Is there a gap in a chain of 4 species with biased exchange?

Each site of an infinite chain has the states |0⟩, |1⟩, |2⟩, |3⟩, and H = Σhᵢ, where hᵢ acts on 2 consecutive sites as 2P₁ + P₂ + 3P₃ + P₄ + 2P₅ + 2P₆, with orthogonal projectors on
P₁: |01⟩ − 4|10⟩
P₂: |02⟩ − 4|20⟩
P₃: 2|03⟩ − 3|30⟩
P₄: |12⟩ − 2|21⟩
P₅: |13⟩ − 2|31⟩
P₆: |23⟩ − 2|32⟩
Bound Δ, the infimum of the positive spectrum over all finite defects and domain walls between zero-energy states.

All bounds are rounded outwards (lower ones down, upper ones up). The percentage after “at least” comes from the printed bounds, and is rounded down.

The moves conserve the counts N(1), N(2) and N(3). Up to period 3, the repeating patterns on which no term acts are 0, 1, 2 and 3.

Upper bounds. H maps a finite defect in such patterns only to other shapes and positions of it, and any positive level among these is at least Δ (z is the Bloch phase per step, tried at ±1). A search of hundreds of defects for low levels gave these examples:
- …000 2 000… only hops, in steps of 1. On it 17H = 17 − 4z − 4z⁻¹. At z = 1 this is 9/17.
- …000 3 000… only hops, in steps of 1. On it 13H = 39 − 18z − 18z⁻¹. At z = 1 this is 3/13.
- …111 2 111… only hops, in steps of 1. On it 5H = 5 − 2z − 2z⁻¹. At z = 1 this is 1/5.

On 3 sites, h₁+h₂ splits the strings on which it acts into connected classes. Those with the lowest nonzero levels are:
002 020 200 (and 1 more with this spectrum): [[1,−4,0], [−4,17,−4], [0,−4,16]]/17, eigenvalues 0, 13/17, 21/17
012 021 102 120 201 210: [[27,−34,−40,0,0,0], [−34,73,0,0,−20,0], [−40,0,165,−20,0,0], [0,0,−20,97,0,−34], [0,−20,0,0,90,−40], [0,0,0,−34,−40,228]]/85, eigenvalues 0, 0.768, 0.972, 1.24, 2.12, …
013 031 103 130 301 310: [[572,−884,−520,0,0,0], [−884,2788,0,0,−1530,0], [−520,0,3100,−1530,0,0], [0,0,−1530,2737,0,−884], [0,−1530,0,0,2425,−520], [0,0,0,−884,−520,3848]]/1105, eigenvalues 0, 1.12, 1.23, 3.30, 3.86, …
023 032 203 230 302 320: [[507,−884,−260,0,0,0], [−884,2788,0,0,−1530,0], [−260,0,2060,−1530,0,0], [0,0,−1530,2737,0,−884], [0,−1530,0,0,2360,−260], [0,0,0,−884,−260,2808]]/1105, eigenvalues 0, 0.652, 1.20, 2.40, 3.78, …
112 121 211 (and 1 more with this spectrum): [[1,−2,0], [−2,5,−2], [0,−2,4]]/5, eigenvalues 0, 3/5, 7/5
123 132 213 231 312 321: [[3,−4,−2,0,0,0], [−4,10,0,0,−4,0], [−2,0,6,−4,0,0], [0,0,−4,10,0,−4], [0,−4,0,0,9,−2], [0,0,0,−4,−2,12]]/5, characteristic polynomial x(5x − 6)(x − 2)(5x − 14)(25x² − 100x + 59), eigenvalues 0, (10 − √41)/5, 6/5, 2, 14/5, …

Lower bounds. Let εₘ be the least nonzero level of m consecutive terms with open ends. Terms more than 1 apart commute, so their products are ≥ 0, and ‖h‖ ≤ 3. Squaring the block and adding its translates, as Knabe did, then gives Δ ≥ (mεₘ − 3)/(m − 1), which no length below makes positive. A semidefinite program also finds a γ for which H² − γH splits into positive m-term pieces and positive distant products, so Δ ≥ γ.
m | largest matrix | εₘ ≥ | in the class of | unknowns in the program | γ | seconds
2 | 6 | 3/5 | 112 | 6 | 0.199999 | 0.05
3 | 24 | 0.4343 | 1112 | – | not run | 0.03
4 | 60 | 0.3527 | 11112 | – | not run | 0.08
5 | 180 | 0.3071 | 111112 | – | not run | 0.3

A short certificate, checked exactly, is M = {h₁,h₂} + ΣᵢΣ_P aᵢ(P) g(P) Pᵢ ≥ 0, where h = Σg(P) P:
projector | g | a₁, a₂ | g − Σa
P₁ | 2 | 3/2, 3/10 | 1/5
P₂ | 1 | 2/3, 2/15 | 1/5
P₃ | 3 | 3/2, 13/10 | 1/5
P₄ | 1 | 2/5, 2/5 | 1/5
P₅ | 2 | 2/3, 17/15 | 1/5
P₆ | 2 | 1/2, 13/10 | 1/5
The anticommutators have total weight 1 at distance 1, as in H², and farther terms commute and have products ≥ 0. So the translates of M add up to at most H² − (1/5)H, and Δ ≥ 1/5. On each class of connected states on which a term acts, M is
001 010 100 (and 1 more with this spectrum): [[51,−284,320], [−284,1711,−2300], [320,−2300,4080]]/1445, eigenvalues 0, 0.226, 3.82
002 020 200 (and 1 more with this spectrum): [[34,−196,240], [−196,1194,−1640], [240,−1640,2720]]/4335, eigenvalues 0, 0.0362, 0.875
003 030 300 (and 1 more with this spectrum): eigenvalues 0, 0.0190, 12.2
012 021 102 120 201 210: eigenvalues 0, 0.0434, 0.214, 0.942, 3.32, …
013 031 103 130 301 310: eigenvalues 0, 0.0879, 0.103, 6.61, 9.72, …
023 032 203 230 302 320: eigenvalues 0, 0.00503, 0.199, 2.88, 8.97, …
112 121 211 (and 1 more with this spectrum): [[2,−6,4], [−6,18,−12], [4,−12,8]]/25, eigenvalues 0 (×2), 28/25
113 131 311 (and 1 more with this spectrum): [[34,−92,48], [−92,252,−136], [48,−136,80]]/75, characteristic polynomial x(1875x² − 9150x + 728), eigenvalues 0, 0.0809, 4.80
123 132 213 231 312 321: [[57,−114,−36,24,48,0], [−114,272,24,0,−148,24], [−36,24,106,−140,0,48], [24,0,−140,247,24,−174], [48,−148,0,24,134,−108], [0,24,48,−174,−108,276]]/75, eigenvalues 0, 0.0522, 0.109, 2.34, 4.96, …
223 232 322 (and 1 more with this spectrum): [[13,−34,16], [−34,89,−42], [16,−42,20]]/25, characteristic polynomial x(625x² − 3050x + 21), eigenvalues 0, (61 − 10√37)/25, (61 + 10√37)/25

The certificate meets the last defect's level, so Δ = 1/5 exactly. The level ε₅ exceeds Δ by at least 53%.